N-representability conditions along a potential curve: starting from 6 electrons in 6 orbitals of the molecule CCB1CO1

We compare three geometries.
A. The molecule C₃H₇BO (SMILES CCB1CO1, with its heavy atoms numbered from the left). Bond lengths in Å: C2–B 1.57; B–O 1.32.
B. The molecule C₃H₇BO, with its C2–B bond stretched from 1.57 to 2.05 Å. Bond lengths in Å: B–O 1.32.
C. The molecule C₃H₇BO, with its C2–B bond stretched from 1.57 to 3.40 Å. Bond lengths in Å: B–O 1.32.

We keep 6 electrons in 6 atom-centred combinations of RHF/6-31G orbitals, and freeze the other 32. They are 1 = sp(B→O), 2 = sp(O→B), 3 = p(O), 4 = sp(C2→B), 5 = sp(B→C2), 6 = p(B). At C, 3 = pz(O), 4 = p(C2→B) and 6 = pz(B).

H = Σ h_pq E_pq + ½ Σ (pq|rs)(E_pq E_rs − δ_qr E_ps), where E_pq = a_p†a_q + b_p†b_q, and a and b annihilate up and down electrons. Our bounds are for this finite model, defined by these rounded integrals, with h_pq = h_qp, (pq|rs) = (qp|rs) = (rs|pq) and all others zero. Repulsion integrals under 6 were replaced by their mean field. All energies are in millihartree. H leaves out the nuclear repulsion and the frozen electrons' energy, which change with the geometry, so only the gaps can be compared between geometries. Each integral is given at A/B/C.
h11 = −2279/−2211/−2115, h22 = −3458/−3423/−3396, h33 = −3003/−2963/−2924, h44 = −1916/−1637/−1180, h55 = −2180/−2102/−1863, h66 = −2115/−2043/−1927, h12 = −455/−466/−484, h14 = 2/−3/−18, h15 = −133/−143/−155, h24 = −55/−22/29, h25 = 73/69/71, h36 = −94/−104/−103, h45 = −475/−211/−29
(11|11) = 592/587/580, (11|22) = 510/507/503, (11|33) = 423/419/414, (11|44) = 332/268/175, (11|55) = 511/474/425, (11|66) = 486/483/479, (22|22) = 1034/1036/1039, (22|33) = 777/777/778, (22|44) = 239/204/153, (22|55) = 347/325/297, (22|66) = 367/366/365, (33|33) = 794/795/795, (33|44) = 215/186/142, (33|55) = 300/282/259, (33|66) = 328/327/325, (44|44) = 809/706/557, (44|55) = 478/380/225, (44|66) = 352/282/179, (55|55) = 678/616/518, (55|66) = 513/485/440, (66|66) = 510/510/507
(12|12) = 17/17/17, (13|13) = 8/8/8, (14|14) = 6/0/0, (15|15) = 47/42/37, (16|16) = 57/56/54, (23|23) = 75/76/78, (45|45) = 14/10/0, (56|56) = 66/65/62
(11|12) = 28/31/34, (11|14) = 16/8/0, (11|15) = 17/22/32, (11|24) = 0/0/−8, (11|36) = 7/8/9, (11|45) = 0/−6/−11, (22|12) = −12/−7/0, (22|14) = 25/17/14, (22|15) = 13/20/33, (22|24) = 0/0/−11, (22|25) = −34/−37/−43, (22|36) = −8/−7/−6, (22|45) = 0/−8/−9, (33|12) = −17/−13/−9, (33|14) = 22/16/14, (33|15) = 0/11/23, (33|24) = 0/0/−7, (33|25) = −26/−28/−33, (33|36) = −13/−12/−12, (33|45) = 0/−7/−8, (44|14) = −39/−17/−6, (44|15) = −8/−11/−9, (44|25) = 15/12/6, (44|36) = −7/0/0, (44|45) = 0/−9/−11, (55|12) = 7/6/0, (55|14) = −8/0/0, (55|15) = −15/−15/−15, (55|25) = 23/22/20, (55|36) = −6/0/0, (55|45) = 26/8/0, (66|12) = 10/11/13, (66|14) = 6/0/0, (66|15) = 0/0/11, (66|25) = 9/8/6, (66|45) = 7/0/−8
(12|15) = 9/9/9, (13|16) = 12/12/12, (13|56) = 6/6/7, (15|25) = 0/0/−6, (16|23) = 17/17/18, (16|56) = 33/32/32, (23|56) = 6/6/7

We want one set of conditions that bounds the energy E of the lowest singlet well at all three geometries. Which are needed where? The variational 2-RDM (two-electron reduced density matrix) lower bound, or bootstrap, is a semidefinite program. Its unknowns are the one- and two-body moments (expectation values), and it minimizes ⟨H⟩ under conditions that the true state meets. The moments that it finds, the minimizer, need not be those of any state. They can be taken real, and averaged over spin rotations and the changes of orbitals' signs that leave H unchanged. We start with the sum rules ⟨N⟩ = 6, ⟨E_pq N⟩ = 6⟨E_pq⟩ and ⟨S²⟩ = 0, and with ⟨O†O⟩ ≥ 0 for every O that removes two electrons (the P condition), adds two (Q) or moves one (G). At each step we try further conditions, going on to larger ones, up to a limit, if none gains much. We shortlist them by their results, and from that list keep the cheapest that lowers the largest gap at least nine tenths as much as the best.

For orbital 1, say, α1 = a1†a1, β1 = b1†b1, α1′ = 1 − α1, n1 = E11, m1 = 2 − n1, q1 = n1 − 1, S1 is its spin, and z1, s1 and d1 project on zero, single and double occupation. Numbers are computed in floating point unless they are called proved. Proved bounds are rounded outwards. Unproved energies and gains can be off by 1 in their last digit, as we round them so that they add up. Working uses the printed numbers, an expectation value given without working uses the unrounded moments, and a 0 may be a small number rounded.

The upper bounds come from trial states. Their main configurations are given as the number of electrons in each orbital, with their weights rounded down.
At A, the lowest singlet eigenvector is at −11145.132, with 022110 20.0%, 112110 18.6%, 021111 9.8%, 022200 9.3%, 112200 9.0%, 022020 5.9%.
At B, the lowest singlet eigenvector is at −10510.416, with 022110 21.9%, 112110 20.8%, 021111 11.5%, 022020 6.4%, 111111 6.0%, 112200 6.0%.
At C, the lowest singlet eigenvector is at −9852.138, with 022110 28.0%, 112110 27.5%, 021111 15.8%, 111111 8.5%, 022020 3.7%, 202110 3.5%.

Step 1. P, Q and G leave gaps of 2.905, 3.956 and 4.500.

We look at A. We show a few of the moments, rounded, in units of 10⁻⁴. We mostly pick ones that differ a lot from the trial state's, or that a test below depends on.
moment | meaning | trial state | minimizer
S3·S4 | spin correlation of p(O) and sp(C2→B) | 69 | 112
S3·S5 | spin correlation of p(O) and sp(B→C2) | −72 | −117
S4·S5 | spin correlation of sp(C2→B) and sp(B→C2) | −4230 | −4254
S4·S6 | spin correlation of sp(C2→B) and p(B) | −75 | −118
S5·S6 | spin correlation of sp(B→C2) and p(B) | 67 | 113
E51 | an electron from sp(B→O) to sp(B→C2) | 195 | 207
E65² | a pair from sp(B→C2) to p(B) | −111 | −192
Against the trial state, the minimizer changes the terms of H that move no electrons by −1.84. Among the others, it saves most on moving an electron from sp(B→O) to sp(B→C2) (−0.95), then a pair from sp(B→C2) to p(B) (−0.53), then two electrons from sp(B→O) and sp(B→C2) to p(B) (−0.44).

To find the numbered tests, we scan thousands of simple inequalities at the minimizer, and pick a few that it breaks, favouring short ones with a large estimated gain.

(1) An odd number of electrons in sp(C2→B), sp(B→C2) and p(B) leaves a net spin. With Y = q4 + q5 + n6 − 1 and T = S4 + S5 + S6, Y + 2Tz is odd, so its square is at least 1, and averaging over rotations gives 3Y² + 4T² ≥ 3.
⟨Y²⟩ = ⟨3 − 2 q4 − 2 q5 − n6 − s4 − s5 + 2 d6 + 2 q4q5 + 2 q4n6 + 2 q5n6⟩ = 30000 − 2(1085) − 2(−1095) − 2875 − 5686 − 5674 + 2(80) + 2(−4306) + 2(332) + 2(−386) = 7225
⟨T²⟩ = ⟨¾ s4 + ¾ s5 + ¾ s6 + 2 S4·S5 + 2 S4·S6 + 2 S5·S6⟩ = ¾(5686) + ¾(5674) + ¾(2715) + 2(−4254) + 2(−118) + 2(113) ≈ 2038
⟨3Y² + 4T² − 3⟩ = 3(7225) + 4(2038) − 30000 = −173, which is impossible. The trial state gives 49.

We look at B.
moment | meaning | trial state | minimizer
S1·S5 | spin correlation of sp(B→O) and sp(B→C2) | 38 | 89
S3·S5 | spin correlation of p(O) and sp(B→C2) | −138 | −196
S4·S5 | spin correlation of sp(C2→B) and sp(B→C2) | −4777 | −4796
S5·S6 | spin correlation of sp(B→C2) and p(B) | 124 | 186
E51 | an electron from sp(B→O) to sp(B→C2) | 587 | 599
Against the trial state, the minimizer changes the terms of H that move no electrons by −2.77. Among the others, it saves most on moving an electron from sp(B→O) to sp(B→C2) (−1.03), then a pair from sp(B→C2) to p(B) (−0.79), then two electrons from sp(B→O) and sp(B→C2) to p(B) (−0.68).

Erdahl's T2 condition is ⟨O†O + OO†⟩ ≥ 0 for any sum O of products of a creator followed by two annihilators. The three-body terms cancel.
(2) This tests the amplitude for moving two electrons from sp(C2→B) to sp(O→B) and sp(B→C2) with the T2 operators u = b5†a4a5, v = b3†a3a4 and w = b4†a2a5, writing (u,v) for ⟨u†v + vu†⟩.
(u,u) = ⟨α4α5β5′ + α4′α5′β5⟩ = ⟨½ s5 + ⅔ S4·S5⟩ = ½(6404) + ⅔(−4796) ≈ 4.7
(v,v) = ⟨α3β3′α4 + α3′β3α4′⟩ = ⟨½ m3 − z3 + ⅔ S3·S4⟩ = ½(3036) − 68 + ⅔(181) ≈ 1571
(w,w) = ⟨α2β4′α5 + α2′β4α5′⟩ = ⟨¼ − ¼ q2q4 + ¼ q2q5 − ¼ q4q5 + ⅓ S2·S4 + ⅓ S2·S5 + ⅓ S4·S5⟩ = 2500 − ¼(−54) + ¼(38) − ¼(−3540) + ⅓(68) + ⅓(−86) + ⅓(−4796) ≈ 1803
(u,v) = ⟨a3†b5†b3a5⟩ = ⟨−⅔ S3·S5⟩ = −⅔(−196) ≈ 131
(u,w) = ⟨−a2†b5†b4a4⟩ = ⟨−½ E24E54⟩ = −½(−150) = 75
(v,w) = 0
For O = 20u − 2v − w, (O,O) = 400(4.7) + 4(1571) + 1803 − 80(131) − 40(75) + 4(0) = −3513, which is impossible. The trial state gives 3387. Mixing in 3513/6900 ≈ 51% of the trial state would repair it, so alone it can close at most that much of the gap.

We look at C.
moment | meaning | trial state | minimizer
s5 | sp(B→C2) singly occupied | 8483 | 8442
S3·S4 | spin correlation of pz(O) and p(C2→B) | 254 | 341
S3·S5 | spin correlation of pz(O) and sp(B→C2) | −289 | −381
S5·S6 | spin correlation of sp(B→C2) and pz(B) | 250 | 333
E65² | a pair from sp(B→C2) to pz(B) | −138 | −295
Against the trial state, the minimizer changes the terms of H that move no electrons by −2.89. Among the others, it saves most on moving a pair from sp(B→C2) to pz(B) (−0.97), then an electron from sp(B→O) to sp(B→C2) (−0.64), then an electron from pz(O) to pz(B) (−0.59).

(3) This tests the spins and occupations of pz(O), p(C2→B) and sp(B→C2) with the T2 operators u = b5†a4a5 and v = b3†a3a4.
(u,u) = ⟨α4α5β5′ + α4′α5′β5⟩ = ⟨½ s5 + ⅔ S4·S5⟩ = ½(8442) + ⅔(−6301) ≈ 20.3
(v,v) = ⟨α3β3′α4 + α3′β3α4′⟩ = ⟨½ m3 − z3 + ⅔ S3·S4⟩ = ½(3161) − 66 + ⅔(341) ≈ 1742
(u,v) = ⟨a3†b5†b3a5⟩ = ⟨−⅔ S3·S5⟩ = −⅔(−381) = 254
For O = 7u − v, (O,O) = 49(20.3) + 1742 − 14(254) ≈ −819, which is impossible. The trial state gives 519. So alone it can close at most 819/1338 ≈ 61% of the gap.

(4) This tests the amplitude for moving two electrons from p(C2→B) and sp(B→C2) to pz(B) with the T2 operators u = E56a3, v = E53a6 and w = E64a3.
(u,u) = ⟨½ m3 + ½ n6 + ½ m3q5 − ½ m3n6 − ½ q5n6 − 2 S5·S6⟩ = 858
(v,v) = ⟨½ m3 + ½ n6 + ½ m3q5 − ½ m3n6 − ½ q5n6 − 2 S3·S5⟩ = 2286
(w,w) = ⟨1 − ½ m3 + q4 − ½ n6 − ½ m3q4 + ½ m3n6 − ½ q4n6 − 2 S4·S6⟩ = 8705
(u,v) = ⟨−¼ m3 − ¼ n6 − ¼ m3q5 + ¼ m3n6 + ¼ q5n6 + S3·S5 − S3·S6 + S5·S6⟩ = 1393
(u,w) = ⟨E64E65⟩ = −511
(v,w) = ⟨−½ E64E65⟩ = 256
For O = 13u − 8v + w, (O,O) = 169(858) + 64(2286) + 8705 − 208(1393) + 26(−511) − 16(256) = −7115, which is impossible. The trial state gives 14191.

T1 is like T2, but for products of three annihilators. T2′ extends T2 by letting each of its two squares add its own single annihilators, on any of the same orbitals, to O. Braces limit O to some orbitals. Three sets in braces give the orbitals for each of O's three factors. Doublet or quartet limits O to that spin. We can ask that a few orbitals have a positive reduced density matrix, with only the electron numbers and spins that the other orbitals can complete. Its higher moments are new unknowns, shared with any other condition on those orbitals.
A condition's cost is its number of Lagrange multipliers: one for an equation or inequality, and r(r + 1)/2 for each spin block with r rows, which makes 2034 for P, Q and G. Its gain is the rise in the bound when we add it and solve again.
To search for good orbitals for a type of condition, we estimate the gains of many choices at one geometry, solve with up to three of the most promising, and list the best at that geometry. Other candidates may just take the orbitals of a numbered test. In all we solve with 23 conditions, and list 13.
condition | cost | gain at A | gain at B | gain at C | largest gap
(2) alone | 1 | 0.000 | 0.202 | 0.169 | 4.331
(3) alone | 1 | 0.000 | 0.001 | 0.169 | 4.331
(2) with any coefficients | 6 | 0.083 | 0.243 | 0.259 | 4.241
(4) with any coefficients | 6 | 0.000 | 0.000 | 0.037 | 4.463
(1) for every choice of orbitals | 20 | 0.286 | 0.095 | 0.064 | 4.436
T2 on {3,5}†{4}{3,5} | 46 | 0.106 | 0.092 | 0.169 | 4.331
T2 on {5,6}†{3}{4,6} | 46 | 0.000 | 0.001 | 0.088 | 4.412
T2′ on {1,2} | 81 | 0.000 | 0.000 | 0.000 | 4.500
density matrix of {4,5,6} | 105 | 0.655 | 0.669 | 0.714 | 3.786
T2′ on {3,6}†{4}{4,5} | 108 | 0.161 | 0.101 | 0.132 | 4.368
quartet T1 | 210 | 0.749 | 0.859 | 0.692 | 3.808
T2 on {3,5,6}†{4}{1,4,5,6} | 276 | 0.301 | 0.419 | 0.505 | 3.995
T2′ on {3,4,5}†{4}{3,5,6} | 396 | 0.322 | 0.290 | 0.333 | 4.167
We keep the density matrix of {4,5,6}, and the gaps become 2.250, 3.287 and 3.786.

Step 2. The largest gap is at C.
moment | meaning | trial state | minimizer
m3n6 | holes in pz(O) times electrons in pz(B) | 3183 | 3266
S3·S5 | spin correlation of pz(O) and sp(B→C2) | −289 | −376
S4·S6 | spin correlation of p(C2→B) and pz(B) | −298 | −380
E51 | an electron from sp(B→O) to sp(B→C2) | 705 | 762
E61E65 | electrons from sp(B→O) to pz(B) and from sp(B→C2) to pz(B) | −76 | −170

(5) This tests the amplitude for moving an electron from p(C2→B) to sp(B→C2) with the T2 operators u = b5†a3a6, v = b4†a3a6 and w = b6†a3a5.
(u,u) = ⟨α3β5′α6 + α3′β5α6′⟩ = ⟨¼ m3 + ¼ n6 + ¼ m3q5 − ¼ m3n6 − ¼ q5n6 + ⅓ S3·S5 + ⅓ S3·S6 + ⅓ S5·S6⟩ = 9
(v,v) = ⟨α3β4′α6 + α3′β4α6′⟩ = ⟨¼ m3 + ¼ n6 + ¼ m3q4 − ¼ m3n6 − ¼ q4n6 + ⅓ S3·S4 + ⅓ S3·S6 + ⅓ S4·S6⟩ = 19
(w,w) = ⟨α3α5β6′ + α3′α5′β6⟩ = ⟨½ − ¼ m3 + ½ q5 − ¼ n6 − ¼ m3q5 + ¼ m3n6 − ¼ q5n6 + ⅓ S3·S5 + ⅓ S3·S6 + ⅓ S5·S6⟩ = 3801
(u,v) = ⟨b5†b4α3′ − b5†b4α6⟩ = ⟨⅓ E54m3 − ⅓ E54n6 − ⅙ E53E34 − ⅙ E64E56⟩ = −19
(u,w) = ⟨−a6†b6†b5a5⟩ = ⟨−½ E65²⟩ = 117
(v,w) = ⟨−a6†b6†b4a5⟩ = ⟨−½ E64E65⟩ = 178
For O = 14u + 12v − w, (O,O) = 196(9) + 144(19) + 3801 + 336(−19) − 28(117) − 24(178) = −5631, which is impossible. The trial state gives 2775. So alone it can close at most 5631/8406 ≈ 67% of the gap.

We solve with 22 conditions, and list 10.
condition | cost | gain at A | gain at B | gain at C | largest gap
(5) alone | 1 | 0.000 | 0.003 | 0.030 | 3.756
(5) with any coefficients | 6 | 0.000 | 0.003 | 0.030 | 3.756
T2′ on {1,2} | 81 | 0.000 | 0.000 | 0.000 | 3.786
quartet T1 | 210 | 0.350 | 0.572 | 0.586 | 3.200
T1 on {1,2,4,5} | 220 | 0.446 | 0.658 | 0.623 | 3.163
T2 on {3,6}†{4,5}{1,2,4,5} | 355 | 0.210 | 0.374 | 0.459 | 3.327
T2′ on {1,2,4,5}†{6}{4,5} | 387 | 0.071 | 0.074 | 0.018 | 3.768
density matrices of {1,2,4}, {1,2,5}, {1,4,5} and {3,4,5} | 420 | 0.373 | 0.795 | 0.842 | 2.944
T2 on {3,6}†{1,2,4,5}{1,2,4,5} | 606 | 0.305 | 0.517 | 0.628 | 3.158
T1 on {1,2,4,5,6} | 875 | 0.906 | 1.444 | 1.339 | 2.447
We keep T1 on {1,2,4,5,6}, and the gaps become 1.344, 1.843 and 2.447.

Step 3. The largest gap is at C.
moment | meaning | trial state | minimizer
S3·S5 | spin correlation of pz(O) and sp(B→C2) | −289 | −348
S4·S6 | spin correlation of p(C2→B) and pz(B) | −298 | −360
S5·S6 | spin correlation of sp(B→C2) and pz(B) | 250 | 302
E51 | an electron from sp(B→O) to sp(B→C2) | 705 | 733
E61E65 | electrons from sp(B→O) to pz(B) and from sp(B→C2) to pz(B) | −76 | −175

We solve with 18 conditions, and list 8.
condition | cost | gain at A | gain at B | gain at C | largest gap
T2′ on {1,2} | 81 | 0.000 | 0.000 | 0.000 | 2.447
density matrix of {3,5,6} | 105 | 0.016 | 0.110 | 0.109 | 2.338
quartet T1 | 210 | 0.129 | 0.155 | 0.336 | 2.111
density matrix of {1,3,5,6} | 860 | 0.281 | 0.451 | 0.728 | 1.719
T2′ on {3,5,6}†{4,5}{3,4,6} | 981 | 0.074 | 0.132 | 0.100 | 2.347
T2 on {1,2,5}†{3,4,6}{3,5,6} | 1074 | 0.017 | 0.068 | 0.261 | 2.186
T2′ on {3,4,5,6}†{4,5,6}{3,4,5,6} | 2646 | 0.118 | 0.170 | 0.143 | 2.304
all of T1 | 2695 | 0.851 | 1.158 | 1.451 | 0.996
We keep all of T1, and the gaps become 0.493, 0.685 and 0.996.

Step 4. The largest gap is at C.
moment | meaning | trial state | minimizer
S1·S5 | spin correlation of sp(B→O) and sp(B→C2) | 34 | 47
S2·S4 | spin correlation of sp(O→B) and p(C2→B) | −6 | 10
S2·S5 | spin correlation of sp(O→B) and sp(B→C2) | −43 | −58
E51 | an electron from sp(B→O) to sp(B→C2) | 705 | 714
E61E65 | electrons from sp(B→O) to pz(B) and from sp(B→C2) to pz(B) | −76 | −107

We solve with 10 conditions, and list 6.
condition | cost | gain at A | gain at B | gain at C | largest gap
quartet T1 | 210 | 0.000 | 0.000 | 0.000 | 0.996
T2′ on {1,2,3} | 606 | 0.000 | 0.000 | 0.000 | 0.996
density matrix of {1,2,5,6} | 860 | 0.117 | 0.159 | 0.308 | 0.688
T2 on {1,2,4,5} | 2380 | 0.030 | 0.001 | 0.007 | 0.989
quartet T2 | 4095 | 0.087 | 0.064 | 0.069 | 0.927
T2′ on {1,2,3,6}†{1,2,5,6}{1,2,3,5,6} | 6491 | 0.025 | 0.039 | 0.121 | 0.875
We keep the density matrix of {1,2,5,6}, and the gaps become 0.376, 0.526 and 0.688.

Step 5. The largest gap is at C.
moment | meaning | trial state | minimizer
S3·S5 | spin correlation of pz(O) and sp(B→C2) | −289 | −303
S4·S6 | spin correlation of p(C2→B) and pz(B) | −298 | −311
S5·S6 | spin correlation of sp(B→C2) and pz(B) | 250 | 262
E51 | an electron from sp(B→O) to sp(B→C2) | 705 | 711
E63 | an electron from pz(O) to pz(B) | 6835 | 6840

We solve with 10 conditions, and list 6.
condition | cost | gain at A | gain at B | gain at C | largest gap
quartet T1 | 210 | 0.000 | 0.000 | 0.000 | 0.688
density matrix of {1,3,5,6} | 860 | 0.115 | 0.194 | 0.265 | 0.423
density matrix of {2,3,5,6} | 860 | 0.153 | 0.220 | 0.284 | 0.404
T1 on {1,2,3,4,5} | 875 | 0.000 | 0.000 | 0.000 | 0.688
T2′ on {1,3,5,6}†{2,3,5}{1,3,5,6} | 4761 | 0.008 | 0.017 | 0.086 | 0.602
T2 on {1,2,3,6}†{3,5,6}{1,2,3,4,5} | 6636 | 0.004 | 0.000 | 0.003 | 0.685
We keep the density matrix of {2,3,5,6}, and the gaps become 0.223, 0.306 and 0.404.

The non-parallelity error, the largest gap less the smallest, has gone from 1.595 to 0.181. For comparison, P, Q and G would leave 0.493, 0.685 and 0.996 with all of T1 at a cost of 2695, or 0.030, 0.067 and 0.128 with all of T2′ at a cost of 30201.

For the conditions that we kept, the Lagrange multipliers write H as a constant plus terms with nonnegative expectation values (a sum-of-squares certificate, too long to print). Rounding them and the trial states, checking in exact arithmetic and rounding the result outwards proves −11145.356 ≤ E(A) ≤ −11145.131, −10510.723 ≤ E(B) ≤ −10510.416 and −9852.543 ≤ E(C) ≤ −9852.138.
Evaluating the certificate in the trial state shows where the remaining gap at C is, rounded so as to add up: 0.025 in P, 0.014 in Q, 0.167 in G, 0.007 in the density matrix of {4,5,6}, 0.156 in all of T1, 0.023 in the density matrix of {1,2,5,6} and 0.012 in the density matrix of {2,3,5,6}. The other condition has under 0.001.